Searching for the best lower bound from a fixed number of operators: the out-of-plane π electrons of formyl cyanide with its C2–C3 bond stretched to 1.65 Å

Formyl cyanide (C₂HNO, SMILES O=CC#N, with its heavy atoms numbered from the left), with its C2–C3 bond stretched from 1.45 to 1.65 Å. Bond lengths in Å: O–C2 1.20; C3–N 1.14. We keep 4 electrons in 4 localized RHF/6-31G orbitals, and freeze the other 24. Filled in the mean field: 1 = π(O–C2), 2 = π(C3–N). Empty: 3 = π*(O–C2), 4 = π*(C3–N).

Let a_p and b_p remove an up and a down electron from orbital p, and E_pq = a_p†a_q + b_p†b_q. Then H = Σ h_pq E_pq + ½ Σ (pq|rs) (E_pq E_rs − δ_qr E_ps) is defined by these rounded integrals, with h_pq = h_qp and (pq|rs) = (qp|rs) = (rs|pq). Any others are set to zero. That can drop small repulsion integrals, apart from their mean field, which we add to h. With that and the rounding, this H is only a model of the active space. Energies are in millihartree.
h11 = −1546, h22 = −1414, h33 = −1185, h44 = −1025, h12 = −27, h13 = −31, h23 = 11, h24 = −44, h34 = 63
(11|11) = 566, (11|22) = 193, (11|33) = 535, (11|44) = 201, (22|22) = 513, (22|33) = 216, (22|44) = 527, (33|33) = 563, (33|44) = 226, (44|44) = 562
(12|12) = 3, (13|13) = 171, (14|14) = 4, (23|23) = 7, (24|24) = 160, (34|34) = 4
(11|12) = 5, (11|13) = 89, (11|14) = −29, (11|23) = −29, (11|24) = 37, (11|34) = −4, (22|12) = −9, (22|13) = −30, (22|14) = 21, (22|23) = 33, (22|24) = −29, (22|34) = 8, (33|12) = 11, (33|13) = 7, (33|14) = −25, (33|23) = −32, (33|24) = 45, (33|34) = 4, (44|12) = −9, (44|13) = −32, (44|14) = 22, (44|23) = 33, (44|24) = −29, (44|34) = 9
(12|13) = −13, (12|23) = −3, (12|24) = 13, (13|14) = −9, (13|23) = 2, (13|24) = −10, (13|34) = −14, (14|23) = 4, (14|24) = −7, (23|24) = −4, (24|34) = 15

E₀ is the lowest energy of this finite-basis H for 4 electrons with total spin 0. ⟨H⟩ is linear in the moments γ_pq = ⟨E_pq⟩ and Γ(pq|rs) = ⟨E_pq E_rs⟩ − δ_qr γ_ps, the spin-free one- and two-electron reduced density matrices (RDMs). As H is real, we can take the state to be real, with γ_pq = γ_qp and Γ(pq|rs) = Γ(rs|pq) = Γ(qp|sr). Minimizing ⟨H⟩ over all values of the moments that meet a chosen set of necessary conditions is a semidefinite program, and gives a lower bound (the variational 2-RDM method, or bootstrap).

Our operators are the excitations E_pq, the triplet excitations M_pq = √6 b_p†a_q, the singlet pairs S_pq = b_q a_p + b_p a_q, the triplet pairs T_pq = √6 a_q a_p, the hole pairs S† and T†, and c_p = √2 a_p and c†. The square roots only clear fractions. Averaging a state over all directions of its spin leaves γ and Γ unchanged, so we always do so, for trial states too. Then γ and Γ determine the averages of our operators' products. Normal ordering gives
⟨E_pq†E_rs⟩ = δ_pr γ_qs + Γ(qp|rs)
⟨M_pq†M_rs⟩ = 3δ_pr γ_qs − Γ(qp|rs) − 2Γ(qs|rp)
⟨S_pq†S_rs⟩ = Γ(pr|qs) + Γ(ps|qr)
For holes, add 2δ_pq w_rs + 2δ_rs w_pq − δ_ps w_rq − δ_rq w_ps to each Γ(pq|rs), where w = δ − γ.

The N-representability conditions that we impose are:
- Sum rules, two for the number of electrons and one for the total spin: Σ γ_pp = 4, Σ_r Γ(pq|rr) = 3γ_pq and Σ_r Γ(pr|rq) = 0.
- Box bounds: 0 ≤ γ_pp ≤ 2, 0 ≤ Γ(pp|qq) ≤ 4, and any other γ is within ±1 and Γ within ±2.
- ⟨A†A⟩ ≥ 0 for each single operator A above.
- The square O†O has ⟨O†O⟩ ≥ 0 for every real combination O of the operators in a chosen basis, so that their moment matrix ⟨A†B⟩ is positive semidefinite. It has a block for each type of operator, and the constant 1 counts as type E. Complete blocks give the P (S, T), Q (S†, T†) and G (E, M) conditions.

This H is small enough to diagonalize, so we do that first. To make a trial state, we take the main kets of the exact lowest state, and optimize and round their amplitudes. This trial state, which we don't normalize, gives an upper bound. In its kets, pq creates the singlet pair a_p†b_q† + a_q†b_p†, and pp creates a_p†b_p†.
ψ = 200|11 22⟩ − 43|22 33⟩ − 37|11 44⟩ + 8|33 44⟩ − 6|13 22⟩ + 5|22 34⟩ + 3|11 34⟩ − 3|12 44⟩ + 2|11 23⟩ − 2|14 23⟩ + |13 44⟩ − |23 44⟩
Its energy is U ≈ −4142.333, and its correlation energy, counted from its first ket, is 67. The orbitals hold 1.91, 1.93, 0.09 and 0.07 electrons. By the gap we mean U minus the lower bound, and by a gain or loss a rise or fall of the lower bound. We also solve with complete blocks beforehand, and use that bound and E₀ to judge our progress and decide when to stop.

We start with the operators that come nearest to annihilating ψ, those whose ⟨A†A⟩ in ψ is under 0.3 times its average over all states with this number and spin:
Block E: all but the constant, E11, E22, E31, E32, E41 and E42
Block M: all but M31, M32, M41 and M42
Block S: all but S11, S12 and S22
Block S†: all but S33†, S34† and S44†
Block T: all but T12
Block T†: all but T34†
Block c: c3, c4
Block c†: c1†, c2†
The bound is then −4909.

We may add 14 operators, and want the smallest gap. We first choose them greedily. At each step we look for single operators or small groups that would rule out the current minimizer, and shortlist them, mainly by cheap estimates that use ψ. We try each candidate by solving again, and keep the one that raises the bound most per operator. Those that we show or work through are picked afterwards: the winner, and a sample that favours large gains and violations. Choices are made before rounding, and ties or very near ties are broken arbitrarily. Gains, losses and computed bounds follow from the rounded gaps, so a very small gain or loss shows as zero. Moments, matrix entries, weights and other diagnostics are each rounded from unrounded values, so they can disagree in the last digits, or show as zero when small. Numbers are computed in floating point unless they are called proved. Proved bounds are rounded outwards, and the windows between them come from the printed numbers, as do percentages. By the minimizer we mean the optimal moments, taken near their analytic centre if they aren't unique.

The dual solution is a certificate: it writes ⟨H⟩ as the bound plus nonnegative terms, such as weighted squares. A term's slack is its value in ψ, so the slacks add up to the gap and show where the bound, or ψ, falls short. In a tight certificate, an operator's square can therefore have a large weight only if the operator nearly annihilates ψ. A certificate's split into squares isn't unique, so squares that we quote in different places can come from different splits.

Step 1. The gap is 767. We try 28 candidates, and show 13.
Terms with most slack, taking at most one from each block: 171(2 + Γ(13|13)) has 272; 160(2 + Γ(24|24)) has 263.
(a) The minimizer has Γ(14|14) = −2 (0.00 in ψ; coefficient 4 in ⟨H⟩, counting every term with this moment) and Γ(14|24) = 2 (0.03 in ψ; coefficient −14 in ⟨H⟩). For A = S11†, B = S12† and C = S44†,
⟨A†A⟩ = 4 − 4γ11 + 2Γ(11|11) = 0
⟨A†B⟩ = −2γ12 + 2Γ(11|12) = 0, ⟨B†B⟩ = 2 − γ11 − γ22 + Γ(11|22) + Γ(12|21) = 0
⟨A†C⟩ = 2Γ(14|14) = −4, ⟨B†C⟩ = 2Γ(14|24) = 4, ⟨C†C⟩ = 4 − 4γ44 + 2Γ(44|44) = 4
So O = A − B + C has ⟨O†O⟩ = −12, against 3.9 in ψ.
Adding S44† would constrain Γ(24|24), Γ(14|24), Γ(14|14) and γ24, whose box-bound terms have slack 263 + 28 + 8 + 1 = 300. It gains 324.
(b) The minimizer has Γ(13|23) = −2 (0.00 in ψ; coefficient 4 in ⟨H⟩), γ22 = 2, γ33 = 0, Γ(11|33) = 0, Γ(13|31) = 0, Γ(22|33) = 0 and Γ(23|32) = 0. For O = M13 − 0.6 M32,
⟨O†O⟩ = [3γ33 − 2Γ(11|33) − Γ(13|31)] + 0.36[3γ22 − 2Γ(22|33) − Γ(23|32)] + 3.6Γ(13|23) = 0.00 + 2.16 − 7.20 = −5.04, against 2.3 in ψ.
Adding M32 would constrain Γ(13|24), Γ(23|24), Γ(14|23), Γ(23|23) and 5 more, whose box-bound terms have slack 40 + 16 + 16 + 14 + 12 = 98. It gains 63.
(c) The minimizer has Γ(13|14) = 2 (0.04 in ψ; coefficient −18 in ⟨H⟩), Γ(13|13) = −2 (−0.41 in ψ; coefficient 171 in ⟨H⟩), Γ(11|11) = 2, Γ(33|33) = 0, Γ(33|34) = 0, Γ(33|44) = 0 and Γ(34|43) = 0. For O = S11 + S33 − S34,
⟨O†O⟩ = 2Γ(11|11) + 2Γ(33|33) + [Γ(33|44) + Γ(34|43)] + 4Γ(13|13) − 4Γ(13|14) − 4Γ(33|34) = 4.00 + 0.00 + 0.00 − 8.00 − 8.00 + 0.00 = −12.00, against 2.2 in ψ.
Adding S11 would constrain Γ(13|13), Γ(13|14) and Γ(14|14), whose box-bound terms have slack 272 + 35 + 8 = 315. It gains 347.
Gains from other candidates: E31 → 335; E42 → 324; M31 → 297; M31, M41 and M42 → 573; M42 → 283; S22 → 321; S33† → 329; S34† → 58; T34† → 37; c2 → 4.
We keep S11, which takes a singlet pair from π(O–C2). To see why S33 and S11 go together, note that S33|22 33⟩ = S11|11 22⟩. These kets have amplitudes −43 and 200 in ψ, so they cancel in S33 + 0.21 S11. Its square averages to 0.0002 in ψ, against 0.18 for S33 alone. The new certificate has S11 in the square of S33 + 0.24 S11 − 0.11 S24 − 0.11 S34 + …, with weight 176, and its cross terms with S11 supply all of the coefficient 171 of Γ(13|13) in ⟨H⟩.

In tables, O combines the new operators, and perhaps some already in the basis, so that its square has a negative average at the minimizer.

Step 2. The gap is 420. We try 24 candidates, and show 9.
Slack in each block or other part of the certificate, leaving out any that rounds to zero: box bounds 388, E 1, M 20, S 4, S† 6, T† 1.
Terms with most slack: 160(2 + Γ(24|24)) has 263.
The off-diagonal moments that lower the minimizer's energy most, relative to ψ, are Γ(24|24) = −2 (−0.36 in ψ; coefficient 160 in ⟨H⟩), Γ(11|24) = −1.99 (0.00 in ψ; coefficient 74 in ⟨H⟩), Γ(11|23) = 2 (0.04 in ψ; coefficient −58 in ⟨H⟩) and Γ(13|24) = 2 (0.02 in ψ; coefficient −20 in ⟨H⟩).
The minimizer has Γ(14|24) = 2 (0.03 in ψ; coefficient −14 in ⟨H⟩), Γ(11|22) = 3.75, Γ(12|21) = −1.78 and Γ(44|44) = 0.02. For O = S44 − 0.8 S12,
⟨O†O⟩ = 2Γ(44|44) + 0.64[Γ(11|22) + Γ(12|21)] − 3.2Γ(14|24) = 0.04 + 1.26 − 6.40 = −5.10, against 1.2 in ψ.
Adding S12 would constrain Γ(13|24), Γ(14|24), Γ(14|23), Γ(13|23) and Γ(11|23), whose box-bound terms have slack 40 + 28 + 16 + 8 + 2 = 94. It gains 38.
Other candidates:
add | O | ⟨O†O⟩ | in ψ | gain
E22, E32, E42 | E23 − E24 + 0.8 E32 − 0.8 E42 − 0.7 E22 | −16 | 3.7 | 354
E42 | E14 + E23 − E42 | −6.0 | 1.8 | 314
M32 | M13 − M24 − M32 | −18 | 5.8 | 58
M42 | M14 + M23 + M42 | −18 | 5.5 | 277
S22 | S22 − S34 + S44 | −12 | 2.5 | 285
S44† | S22† + 0.6 S44† | −3.4 | 0.67 | 292
c2 | c4 + 0.4 c2 | −0.44 | 0.38 | 2
c4† | c2† − 0.4 c4† | −0.41 | 0.38 | 1
We keep E42, which moves an electron from π(C3–N) to π*(C3–N). The new certificate has E42 in the square of E24 + 0.49 E42 − 0.12 E13 + 0.09 E34 + …, with weight 163, and its cross terms with E42 supply all of the coefficient 160 of Γ(24|24) in ⟨H⟩.

Step 3. The gap is 106.4. We try 17 candidates, and show 9.
Slack by part: box bounds 38, E 32, M 22, S 9, S† 5.
(a) The minimizer has Γ(13|23) = −2 (0.00 in ψ; coefficient 4 in ⟨H⟩), γ11 = 1.64, γ33 = 0.39, Γ(11|33) = 0.06, Γ(13|31) = −0.02, Γ(22|33) = 0.63 and Γ(23|32) = −0.28. For O = M23 − 0.7 M31,
⟨O†O⟩ = [3γ33 − 2Γ(22|33) − Γ(23|32)] + 0.49[3γ11 − 2Γ(11|33) − Γ(13|31)] + 4.2Γ(13|23) = 0.19 + 2.36 − 8.40 = −5.85, against 2.8 in ψ.
Adding M31 gains 25.8.
(b) The minimizer has Γ(14|23) = −2 (−0.04 in ψ; coefficient 8 in ⟨H⟩) and Γ(14|41) = −0.23. For O = E23 + 0.7 E41,
⟨O†O⟩ = [γ33 + Γ(23|32)] + 0.49[γ11 + Γ(14|41)] + 1.4Γ(14|23) = 0.11 + 0.69 − 2.80 = −2.00, against 0.85 in ψ.
Adding E41 gains 16.5.
(c) The minimizer has Γ(23|23) = −2 (0.00 in ψ; coefficient 7 in ⟨H⟩), Γ(22|22) = 1.29 and Γ(33|33) = 0.12. For O = S33 + 0.7 S22,
⟨O†O⟩ = 2Γ(33|33) + 0.98Γ(22|22) + 2.8Γ(23|23) = 0.24 + 1.26 − 5.60 = −4.10, against 2.1 in ψ.
Adding S22 gains 38.9.
Gains from other candidates: E31 → 8.8; E32 → 38.3; M32 → 28.6; S33† → 35.9; S44† → 35.0; T12 → 13.3.
We keep S22, which takes a singlet pair from π(C3–N). Note that S44|11 44⟩ = S22|11 22⟩. These kets have amplitudes −37 and 200 in ψ, so they cancel in S44 + 0.18 S22. Its square averages to 0.0021 in ψ, against 0.13 for S44 alone. The new certificate has S22 in the square of S44 + 0.31 S22 − 0.13 S34 + 0.06 S33 + …, with weight 93, and its cross terms with S22 supply 117 of the coefficient 160 of Γ(24|24) in ⟨H⟩.

Step 4. The gap is 67.5. We try 17 candidates, and show 8.
Terms with most slack: 8.0(2 + Γ(14|23)) has 16; the square of M21 − 0.51 M12 + 0.44 M33 + 0.25 M23 + … with weight 44 has 12; 4.0(2 + Γ(13|23)) has 8.
Off the diagonal, the energy is lowered most by Γ(24|24) = −0.52 (−0.36 in ψ; coefficient 160 in ⟨H⟩), Γ(11|23) = 0.44 (0.04 in ψ; coefficient −58 in ⟨H⟩), Γ(13|13) = −0.53 (−0.41 in ψ; coefficient 171 in ⟨H⟩) and Γ(14|23) = −2 (−0.04 in ψ; coefficient 8 in ⟨H⟩).
The minimizer has Γ(13|23) = −2 (0.00 in ψ; coefficient 4 in ⟨H⟩), γ11 = 1.82, γ22 = 1.82, γ33 = 0.19, Γ(11|22) = 3.46, Γ(12|21) = −1.48 and Γ(33|33) = 0.17. For O = S12† + 0.7 S33†,
⟨O†O⟩ = [2 − γ11 − γ22 + Γ(11|22) + Γ(12|21)] + 0.49[4 − 4γ33 + 2Γ(33|33)] + 2.8Γ(13|23) = 0.34 + 1.75 − 5.60 = −3.51, against 1.9 in ψ.
Adding S33† gains 33.1.
Other candidates:
add | O | ⟨O†O⟩ | in ψ | gain
E32 | E14 + 0.7 E32 | −2.0 | 0.86 | 23.4
E41 | E23 + 0.7 E41 | −2.0 | 0.85 | 14.9
M31 | M23 − 0.6 M31 | −5.2 | 2.1 | 23.8
M32 | M13 − 0.7 M32 | −5.4 | 3.0 | 14.9
S12 | S33 + 0.8 S12 | −4.8 | 1.4 | 20.2
S34† | S12† + 0.7 S34† | −1.2 | 0.88 | 10.7
T34† | T12† − 0.4 T34† | −1.0 | 0.85 | 17.1
We keep S33†, which puts a singlet pair into π*(O–C2). Note that S11†|22 33⟩ = S33†|11 22⟩. These kets have amplitudes −43 and 200 in ψ, so they cancel in S11† + 0.21 S33†. Its square averages to 0.0050 in ψ, against 0.18 for S11† alone. The new certificate has S33† in the square of S11† + 0.3 S13† + 0.23 S33† − 0.11 S14† + …, with weight 104, and its cross terms with S33† supply 94 of the coefficient 171 of Γ(13|13) in ⟨H⟩.

Step 5. The gap is 34.4. We try 16 candidates, and show 9.
Slack by part: box bounds 15.7, E 5.0, M 4.8, S 3.6, S† 4.7, T 0.3, T† 0.3.
Terms with most slack: 8.0(2 + Γ(14|23)) has 16; the square of E24 − 0.56 E13 − 0.39 E14 + 0.38 E42 + … with weight 47 has 5; the square of M21 − 0.89 M44 − 0.24 M43 + 0.19 M13 + … with weight 21 has 4.2.
Off the diagonal, the energy is lowered most by Γ(14|23) = −2 (−0.04 in ψ; coefficient 8 in ⟨H⟩), Γ(24|24) = −0.45 (−0.36 in ψ; coefficient 160 in ⟨H⟩) and Γ(11|23) = 0.29 (0.04 in ψ; coefficient −58 in ⟨H⟩).
The minimizer has Γ(14|23) = −2 (−0.04 in ψ; coefficient 8 in ⟨H⟩). For A = S12† and B = S34†,
⟨A†A⟩ = 2 − γ11 − γ22 + Γ(11|22) + Γ(12|21) = 0.18
⟨A†B⟩ = Γ(13|24) + Γ(14|23) = −1.63, ⟨B†B⟩ = 2 − γ33 − γ44 + Γ(33|44) + Γ(34|43) = 1.78
So O = A + 0.6B has ⟨O†O⟩ = −1.1, against 0.65 in ψ.
Adding S34† would constrain Γ(14|23), whose box-bound term has slack 15.7. It gains 10.7.
Other candidates:
add | O | ⟨O†O⟩ | in ψ | gain
E31 | E24 − 0.8 E13 + 0.4 E42 − 0.3 E31 | −0.20 | 0.11 | 2.3
E32 | E14 + 0.7 E32 | −1.9 | 0.86 | 14.3
M31 | M24 − 0.5 M31 | −1.9 | 1.6 | 13.1
M32 | M14 − 0.2 M32 | −0.12 | 0.24 | 1.3
M42 | M13 − 0.5 M42 | −1.8 | 1.7 | 13.1
S12 | S34 + 0.6 S12 | −1.2 | 0.65 | 11.2
T12 | T34 − 0.4 T12 | −0.90 | 0.85 | 12.1
T34† | T12† − 0.4 T34† | −0.90 | 0.85 | 12.1
We keep E32, which moves an electron from π(C3–N) to π*(O–C2).

Steps 6 to 10, showing only what we keep:
step | gap | add | O | ⟨O†O⟩ | in ψ | gain
6 | 20.08 | S44† | S22† + 0.2 S44† | −0.20 | 0.003 | 11.48
7 | 8.60 | E31 | E24 − 0.9 E13 − 0.4 E31 + 0.3 E42 | −0.32 | 0.10 | 4.26
8 | 4.34 | S34† | S24† − 0.7 S13† + 0.1 S34† | −0.031 | 0.019 | 1.82
9 | 2.516 | E11, E22 | E14 − 0.7 E11 + 0.7 E22 − 0.7 E33 + 0.7 E44 + 0.2 E32 | −0.029 | 0.059 | 0.955
10 | 1.561 | M31, M42 | M13 + M24 − 0.3 M31 − 0.3 M42 | −0.27 | 0.11 | 0.485

With 12 operators added, the bound is −4143.409 and the gap is 1.076. We stop here, because the gap is already small enough. From now on we allow only 12 operators, instead of 14.

Later choices can make earlier ones redundant, so we next try swaps. We take out each of the added operators in turn, try up to 20 likely others in its place, and list the best of them. For up to seven rounds we make the best swap, unless it gains very little. After the first round, a table may show only the best swap and a random sample of the others.

Swap 1. The gap is 1.076.
Terms with most slack: the square of E24 + 0.32 E13 − 0.21 E44 + 0.21 E33 + … with weight 155 has 0.26; the square of M24 + 0.92 M33 + 0.8 M11 + 0.45 M44 + … with weight 43 has 0.23.
take out | gap without it | put in | gap then
E11 | 2.168 | 1 | 1.076
E22 | 2.176 | 1 | 1.076
E31 | 7.04 | E41 | 6.88
E32 | 1.364 | E41 | 1.178
E42 | 6.39 | E41 | 6.26
M31 | 1.492 | E41 | 1.207
M42 | 1.544 | E41 | 1.297
S11 | 1.193 | E41 | 0.876
S22 | 1.195 | E41 | 0.962
S33† | 1.505 | E41 | 0.892
S34† | 1.653 | E41 | 0.860
S44† | 1.287 | E41 | 0.840
Without S44†, the minimizer has Γ(14|23) = −0.11 (−0.04 in ψ; coefficient 8 in ⟨H⟩) and Γ(14|14) = −0.06 (0.00 in ψ; coefficient 4 in ⟨H⟩). For A = E14, B = E23, C = E41 and D = E32,
⟨A†A⟩ = γ44 + Γ(14|41) = 0.0094
⟨A†B⟩ = Γ(14|32) = 0.0017, ⟨B†B⟩ = γ33 + Γ(23|32) = 0.0084
⟨A†C⟩ = Γ(14|14) = −0.064, ⟨B†C⟩ = Γ(14|23) = −0.111, ⟨C†C⟩ = γ11 + Γ(14|41) = 1.84
⟨A†D⟩ = Γ(14|23) = −0.111, ⟨B†D⟩ = Γ(23|23) = −0.030, ⟨C†D⟩ = Γ(14|32) = 0.00, ⟨D†D⟩ = γ22 + Γ(23|32) = 1.85
So O = A + 0.9B + 0.1C + 0.07D has ⟨O†O⟩ = −0.0054, against 0.025 in ψ.
We swap S44† for E41.

Swap 2. The gap is 0.840.
take out | gap without it | put in | gap then
E42 | 6.32 | S12 | 6.21
M31 | 1.285 | S44† | 1.207
S11 | 1.216 | S44† | 0.876
S33† | 0.911 | M41 | 0.733
S34† | 0.874 | M41 | 0.688
Without S34†, the minimizer has Γ(11|33) = 0.0054 (0.0033 in ψ) and Γ(14|23) = −0.09 (−0.04 in ψ; coefficient 8 in ⟨H⟩). For A = M13, B = M31, C = M41 and D = M42,
⟨A†A⟩ = 3γ33 − 2Γ(11|33) − Γ(13|31) = 0.2693
⟨A†B⟩ = −3Γ(13|13) = 1.2298, ⟨B†B⟩ = 3γ11 − 2Γ(11|33) − Γ(13|31) = 5.706
⟨A†C⟩ = −3Γ(13|14) = −0.153, ⟨B†C⟩ = −2Γ(11|34) − Γ(13|41) = 0.02, ⟨C†C⟩ = 3γ11 − 2Γ(11|44) − Γ(14|41) = 5.53
⟨A†D⟩ = −Γ(13|24) − 2Γ(14|23) = 0.157, ⟨B†D⟩ = −2Γ(12|43) − Γ(13|42) = 0.06, ⟨C†D⟩ = 3γ12 − 2Γ(12|44) − Γ(14|42) = 0.01, ⟨D†D⟩ = 3γ22 − 2Γ(22|44) − Γ(24|42) = 5.79
So O = A − 0.22B + 0.03C − 0.02D has ⟨O†O⟩ = −0.0036, against 0.0014 in ψ.
We swap S34† for M41.

Swap 3. The gap is 0.688.
Terms with most slack: the square of E24 − 0.79 E44 + 0.78 E33 + 0.77 E11 + … with weight 122 has 0.13; the square of M13 − 0.65 M24 + 0.33 M33 − 0.19 M31 + … with weight 39 has 0.10; the square of S33 + 0.22 S11 + 0.17 S44 + 0.17 S24 + … with weight 23 has 0.07.
take out | gap without it | put in | gap then
E22 | 13.66 | 1 | 0.688
E31 | 6.93 | M32 | 6.86
E32 | 1.679 | M32 | 1.238
E41 | 1.205 | S34† | 1.055
E42 | 6.35 | S44† | 6.24
S33† | 0.733 | M32 | 0.661
Without S33†, the minimizer has Γ(12|43) = −0.020 (−0.009 in ψ; coefficient 0 in ⟨H⟩). For A = M24, B = M42, C = M13 and D = M32,
⟨A†A⟩ = 3γ44 − 2Γ(22|44) − Γ(24|42) = 0.20079
⟨A†B⟩ = −3Γ(24|24) = 1.0674, ⟨B†B⟩ = 3γ22 − 2Γ(22|44) − Γ(24|42) = 5.788
⟨A†C⟩ = −2Γ(12|43) − Γ(13|42) = 0.0512, ⟨B†C⟩ = −Γ(13|24) − 2Γ(14|23) = 0.128, ⟨C†C⟩ = 3γ33 − 2Γ(11|33) − Γ(13|31) = 0.270
⟨A†D⟩ = −3Γ(23|24) = −0.096, ⟨B†D⟩ = −2Γ(22|34) − Γ(23|42) = 0.033, ⟨C†D⟩ = −3Γ(13|23) = −0.04, ⟨D†D⟩ = 3γ22 − 2Γ(22|33) − Γ(23|32) = 5.53
So O = A − 0.18B − 0.1C + 0.02D has ⟨O†O⟩ = −0.00058, against 0.0023 in ψ.
We swap S33† for M32.

Swap 4. The gap is 0.661.
Slack by part: E 0.29, M 0.16, S 0.12, S† 0.03, T 0.03, T† 0.03.
take out | gap without it | put in | gap then
E11 | 36.2 | 1 | 0.661
E22 | 36.1 | 1 | 0.661
E31 | 7.00 | S33† | 6.86
E32 | 1.382 | S33† | 1.238
E41 | 1.195 | S12 | 1.077
E42 | 6.45 | S33† | 6.29
M31 | 1.723 | S33† | 1.328
M32 | 0.733 | S33† | 0.688
M41 | 0.843 | S33† | 0.808
M42 | 1.490 | S12 | 1.362
S11 | 1.168 | S44† | 1.055
S22 | 1.444 | S33† | 1.223
These swaps would gain very little, if anything, so we stop.

A greedy search favours the blocks that it has already opened. So for each block that lacks more than 4 operators at the start, we also try filling it first, and using the others only once it stops gaining. In both stages we undo any last steps that gain little per operator. These are the operators picked, with the gap after each:
Block E first: E31 → 432; E42 → 206.7; E11 → 172.8; the constant → 75.2; E32 → 46.5; E41 → 37.4; S33† → 17.55; S22 → 2.111; S11 → 1.476; M31 and M42 → 0.874; M41 → 0.688.
We also try a beam search, with a tighter shortlist. It extends each basis by only its most promising candidates, and keeps the best four such bases of each size, counting those with equal gaps as one. It picks these, with the gap after each: E31 → 432; S44† → 108.8; E32 → 67.0; S33† → 41.2; S22 → 19.02; S11 → 7.97; E42 → 4.34; S34† → 2.516; the constant → 2.397; E11 → 1.561; M31 and M42 → 1.076.

We can also work downwards, by completing blocks and then repeatedly dropping the new operators that the certificate needs least, until few enough are left:
blocks completed | new operators | gap with them all | left after pruning | gap
all | 23 | 0.582 | 1, E11, E31, E32, E41, E42, M31, M41, M42, S22, S34†, S44† | 1.068

The best choice that we kept is E11, E22, E31, E32, E41, E42, M31, M32, M41, M42, S11 and S22, with a gap of 0.661 against the greedy 1.076. It has 9 operators in common with the greedy choice.

Completing every block, which gives all of P, Q and G, would leave a gap of 0.582. Adding the T1 and T2 conditions as well, ⟨O†O + OO†⟩ ≥ 0 for every cubic O, would leave 0.188.

The sum-of-squares certificate for the conditions that we chose, rounded to rational numbers and verified in exact arithmetic, proves E₀ ≥ −4142.994. These are some of its main squares:
weight | operator | slack
275 | E24 + 0.18 E42 + 0.18 E33 − 0.16 E44 + … | 0.11
183 | E13 + 0.32 E11 − 0.31 E44 − 0.28 E22 + … | 0.08
70 | E44 − 0.98 E33 − 0.98 E11 + 0.97 E22 + … | 0.10
55 | M13 + 0.41 M33 − 0.21 M31 + 0.2 M11 + … | 0.09
47 | M24 + 0.33 M33 + 0.22 M11 − 0.18 M42 + … | 0.05
28 | S33 − 0.45 S13 + 0.2 S11 + 0.12 S24 + … | 0.10
Note that E24|11 44⟩ = E42|11 22⟩. These kets have amplitudes −37 and 200 in ψ, so they cancel in E24 + 0.18 E42. Its square averages to 0.0012 in ψ, against 0.067 for E24 alone.

With the trial state, we have proved −4142.994 ≤ E₀ ≤ −4142.332, a window of 0.662, or 1.0% of ψ's correlation energy. Our earlier diagonalization gave E₀ ≈ −4142.521, so the lower bound is off by 0.473 and the upper by 0.189.